Branching on symmetry in a 2-RDM bound: 6 electrons in 5 orbitals of the triplet [Cl][GeH] with its Cl–Ge–H angle at 75°

The triplet ClGeH (SMILES [Cl][GeH]), with its Cl–Ge–H angle set to 75°. It lies in the xy plane. Bond lengths in Å: Cl–Ge 2.17; Ge–H 1.61. We keep 6 electrons in 5 localized ROHF/def2-SVP orbitals of the triplet, and freeze the other 44. Filled in the mean field: 1 = σ(Cl–Ge), 2 = p(Cl). Half filled: 3 = σ(Ge–H), 4 = pz(Ge). Empty: 5 = σ*(Cl–Ge).

H = Σ h_pq E_pq + ½ Σ (pq|rs)(E_pq E_rs − δ_qr E_ps), where E_pq = a_p†a_q + b_p†b_q, and a and b annihilate up and down electrons. Our bounds are for this finite model, defined by these rounded integrals, with h_pq = h_qp, (pq|rs) = (qp|rs) = (rs|pq) and all others zero. All energies are in millihartree.
h11 = −2602, h22 = −2236, h33 = −1712, h44 = −1557, h55 = −1688, h12 = −41, h13 = −76, h15 = −149, h23 = 63, h25 = −33, h35 = −143
(11|11) = 559, (11|22) = 435, (11|33) = 277, (11|44) = 273, (11|55) = 380, (22|22) = 501, (22|33) = 233, (22|44) = 221, (22|55) = 308, (33|33) = 369, (33|44) = 320, (33|55) = 308, (44|44) = 347, (44|55) = 299, (55|55) = 348
(12|12) = 38, (13|13) = 17, (14|14) = 7, (15|15) = 73, (23|23) = 21, (24|24) = 3, (25|25) = 14, (34|34) = 43, (35|35) = 34, (45|45) = 18
(11|12) = 10, (11|13) = 37, (11|15) = 61, (11|23) = −30, (11|25) = 12, (11|35) = 51, (22|12) = 8, (22|13) = 41, (22|15) = 83, (22|23) = −57, (22|25) = 20, (22|35) = 37, (33|12) = 1, (33|13) = −20, (33|15) = −32, (33|23) = 28, (33|25) = −8, (33|35) = −10, (44|12) = 6, (44|13) = −16, (44|15) = −37, (44|23) = 23, (44|25) = −7, (44|35) = −3, (55|12) = 8, (55|13) = 4, (55|15) = −4, (55|23) = 3, (55|35) = 13
(12|13) = −3, (12|15) = 2, (12|23) = 7, (12|25) = 13, (12|35) = −8, (13|15) = 28, (13|23) = −14, (13|25) = −1, (13|35) = 2, (14|24) = −1, (14|34) = −9, (14|45) = −9, (15|23) = −26, (15|25) = 8, (15|35) = 8, (23|25) = −3, (23|35) = −11, (24|34) = 7, (25|35) = 7, (34|45) = 5

We want a narrow window on the energy E of the lowest triplet. Does symmetry help more than further positivity conditions? The variational 2-RDM (two-electron reduced density matrix) lower bound, or bootstrap, is a semidefinite program. Its unknowns are the one- and two-body moments (expectation values), and it minimizes ⟨H⟩ under conditions that the true state meets. The moments that it finds, the minimizer, need not be those of any state. They can be taken real, and averaged over spin rotations and the changes of orbitals' signs that leave H unchanged. For an open shell, averaging over rotations makes the program smaller but the bound weaker. We start with the sum rules ⟨N⟩ = 6, ⟨E_pq N⟩ = 6⟨E_pq⟩ and ⟨S²⟩ = 2, and with ⟨O†O⟩ ≥ 0 for every O that removes two electrons (the P condition), adds two (Q) or moves one (G). Our plan from the start is to branch on a symmetry. In the first step we compare that with some cheap conditions, and then we set a target for the gap. At each later step we try further conditions, going on to larger ones, up to a limit, if none gains much. We shortlist them by their results, and from that list keep the cheapest that meets the target, or else the cheapest that gains at least two thirds as much as the best.

For orbital 1, say, α1 = a1†a1, β1 = b1†b1, α1′ = 1 − α1, n1 = E11, m1 = 2 − n1, q1 = n1 − 1, S1 is its spin, and s1 and d1 project on single and double occupation. A configuration lists the number of electrons in each orbital. The upper bound comes from a trial state, here the lowest triplet eigenvector, at −7991.888. Its main configurations, with their weights rounded down, are 22110 98.9%, 02112 0.35%, 11211 0.18%, 21210 0.16%, 21111 0.12%, 02211 0.08%. Numbers are computed in floating point unless they are called proved. Proved bounds are rounded outwards. Unproved energies and gains can be off by 1 in their last digit, as we round them so that they add up. Working uses the printed numbers, an expectation value given without working uses the unrounded moments, and a 0 may be a small number rounded.

Step 1. P, Q and G give −7993.487, which leaves a gap of 1.599. We show a few of the moments, rounded, in units of 10⁻⁴. We mostly pick ones that differ a lot from the trial state's, or that a test below depends on.
moment | meaning | trial state | minimizer
d5 | σ*(Cl–Ge) doubly occupied | 41 | 79
q3 | excess electrons in σ(Ge–H) | 43 | 124
q4 | excess electrons in pz(Ge) | 0 | −77
s4 | pz(Ge) singly occupied | 10000 | 9921
S4·S5 | spin correlation of pz(Ge) and σ*(Cl–Ge) | 4 | 27
E51 | an electron from σ(Cl–Ge) to σ*(Cl–Ge) | −100 | −119
E51² | a pair from σ(Cl–Ge) to σ*(Cl–Ge) | −1176 | −1351
Against the trial state, the minimizer changes the terms of H that move no electrons by +2.02. Among the others, it saves most on moving a pair from σ(Cl–Ge) to σ*(Cl–Ge) (−1.28), then an electron from σ(Cl–Ge) to σ*(Cl–Ge) (−0.74), then two electrons from σ(Cl–Ge) to σ(Ge–H) and σ*(Cl–Ge) (−0.50).

To find the numbered tests, we scan thousands of simple inequalities at the minimizer, and pick a few that it breaks, favouring short ones with a large estimated gain.

(1) The spin of pz(Ge) can couple to σ*(Cl–Ge) only while that holds one electron, and S4·S5 is −¾ in a singlet and ¼ in a triplet. So S4·S5 ≤ ¼ s5.
⟨¼ s5 − S4·S5⟩ = ¼(20) − 27 = −22, which is impossible. The trial state gives 7.3. Mixing in 22/29.3 ≈ 75% of the trial state would repair it, so alone it can close at most that much of the gap.

Erdahl's T1 condition is ⟨O†O + OO†⟩ ≥ 0 for any sum O of products of three annihilators. The three-body terms cancel. T2 is like T1, but for products of a creator followed by two annihilators. Braces limit O to some orbitals. Three sets in braces give the orbitals for each of O's three factors. Doublet or quartet limits O to that spin. We can ask that a few orbitals have a positive reduced density matrix, with only the electron numbers and spins that the other orbitals can complete. Its higher moments are new unknowns, shared with any other condition on those orbitals.
A condition's cost is its number of Lagrange multipliers: one for an equation or inequality, and r(r + 1)/2 for each spin block with r rows, which makes 1000 for P, Q and G. Its least eigenvalue is that of its matrix at the current minimizer, in the moments' units, with a row for each distinct product of operators. Its gain is the rise in the bound when we add it and solve again. A density matrix has a row for each allowed state. Higher moments are chosen to make the least eigenvalue as large as possible, even where kept conditions share them.
To search for good orbitals for a type of condition, we estimate the gains of many choices, solve with up to three of the most promising, and list the best. Other candidates may just take the orbitals of a numbered test. In all we solve with 9 conditions, and list 5.
condition | cost | least eigenvalue | gain
(1) alone | 1 | – | 0.108
density matrix of {4,5} | 14 | −24 | 0.371
T1 on {1,4,5} | 37 | −39 | 0.478
quartet T2 on {1,2,5}†{1,5}{3,5} | 45 | −9.8 | 0.046
doublet T2 on {1,3,5}†{4}{1,5} | 78 | −58 | 0.831

Now consider symmetry. Every term of H changes the number of electrons in {4} by an even amount, so an eigenstate can be taken to have a definite parity there, which is that of the number of singly occupied orbitals.
{4} is odd in the trial state, which requires −1 + s4 = 0. The minimizer has ⟨−1 + s4⟩ = −10000 + 9921 = −79, which shows that it mixes in the other parity.

We can add the density matrix of such a set with both parities, or branch: solve once with only its even states and once with only its odd ones, and take the lower of the two bounds.
orbitals | both parities | even | odd | gain
{4} | −7993.487 | −7834.069 | −7993.030 | 0.457
As planned, we branch on {4}, which gains less than the best of the conditions above, even though we put a low cap on their cost. Adding all of T1 instead would gain 1.340 at a cost of 875. The even branch is already above the trial state, so only the odd one needs more work, and its gap is 1.142. We set a target of 0.1. From now on, a density matrix keeps only the states that can occur in that branch.

Step 2.
moment | meaning | trial state | minimizer
d5 | σ*(Cl–Ge) doubly occupied | 41 | 70
m2n5 | holes in p(Cl) times electrons in σ*(Cl–Ge) | 45 | 70
S2·S4 | spin correlation of p(Cl) and pz(Ge) | 11 | −3
E51 | an electron from σ(Cl–Ge) to σ*(Cl–Ge) | −100 | −110
E53² | a pair from σ(Ge–H) to σ*(Cl–Ge) | −8 | −60

The negative eigenvalues of the whole T2 matrix, over spin orbitals, add up to −1061 in those units, with most weight on products of the orbitals 5†15 (11%), 5†45 (10%), 5†35 (7%) and 4†15 (7%).

(2) W = S1·S5 − S4·S5 vanishes unless σ*(Cl–Ge) has an unpaired electron. If only orbital 1 has one too, W ≥ −¾, and if only 4 has, W ≥ −¼. If both have, W is 0 in the quartet and ±½√3 in the doublets. So, rounding down, W ≥ −⅞ s5.
⟨⅞ s5 + S1·S5 − S4·S5⟩ = ⅞(15) + (−12) − 14 ≈ −12.9, which is impossible. The trial state gives 23.1. So alone it can close at most 12.9/36 ≈ 36% of the gap.

(3) X = α1′ + α2′ + β2′ − α5 takes integer values, so X(X − 1) ≥ 0.
⟨½X(X − 1)⟩ = ⟨α5 + α1′α2′ + α1′β2′ − α1′α5 + α2′β2′ − α2′α5 − β2′α5⟩ = 78 + 6 + 7 − 63 + 4 − 16 − 19 = −3, which is impossible. The trial state gives 2.3. So alone it can close at most 3/5.3 ≈ 57% of the gap.

(4) An orbital that is empty or doubly occupied acts as a spin ½ (Anderson's pseudospin), which adding a pair flips. W = ¼[(n3 − 1)(n5 − 1) − (E35² + E53²)] is a product of the pseudospins of σ(Ge–H) and σ*(Cl–Ge). It is ¼ or −¾ if neither is singly occupied, and otherwise 0. So W ≤ ¼(1 − s3).
⟨¼(1 − s3) − W⟩ = ⟨¼ + ¼ q3 − ¼ s3 − ¼ q3n5 + ½ E53²⟩ = 2500 + ¼(52) − ¼(9947) − ¼(12) + ½(−60) = −6.75, which is impossible. The trial state gives 11.8. So alone it can close at most 6.75/18.55 ≈ 36% of the gap.

We solve with 13 conditions, and list 11.
condition | cost | least eigenvalue | gain
(4) alone | 1 | – | 0.012
(2) alone | 1 | – | 0.029
(3) alone | 1 | – | 0.025
(4) for every choice of orbitals | 20 | – | 0.012
density matrix of {1,4,5} | 21 | −11 | 0.480
T2 on {5}†{5}{1,2,3} | 27 | −12 | 0.093
(3) for every choice of orbitals | 30 | – | 0.025
quartet T2 on {1,5}†{1,3,5}{2,3,5} | 78 | −15 | 0.152
doublet T2 on {1,3,5}†{4}{1,5} | 78 | −53 | 0.480
density matrix of {1,3,4,5} | 102 | −5.6 | 1.042
doublet T2 on {1,2,3,5}†{4}{1,5} | 136 | −54 | 0.525
We keep the density matrix of {1,3,4,5}, and the gap falls to 0.100.

T2′ extends T2 by letting each of its two squares add its own single annihilators, on any of the same orbitals, to O.
That meets the target, to these digits. Without branching, the same addition and the density matrix of {4} with both parities would leave 0.104. For comparison, the odd branch would leave 0.210 with all of T1 at a cost of 875, or 0.015 with all of T2′ at a cost of 10455.

For the member of the multiplet with Sz = S, which S₊ annihilates, instead of the average over rotations, P, Q and G alone would cost 2795 and leave an energy gap of 0.008.

For the conditions that we kept, the Lagrange multipliers write H as a constant plus terms with nonnegative expectation values (a sum-of-squares certificate, too long to print). Rounding them and the trial state, checking in exact arithmetic and rounding the result outwards proves that the even branch is at least −7834.069, and that −7991.989 ≤ E ≤ −7991.887. Strictly, that window is slightly wider than the target.
Evaluating the certificate in the trial state shows where the remaining gap is, rounded so as to add up: 0.002 in P, 0.024 in Q, 0.068 in G and 0.006 in the density matrix of {1,3,4,5}. The other condition has under 0.001.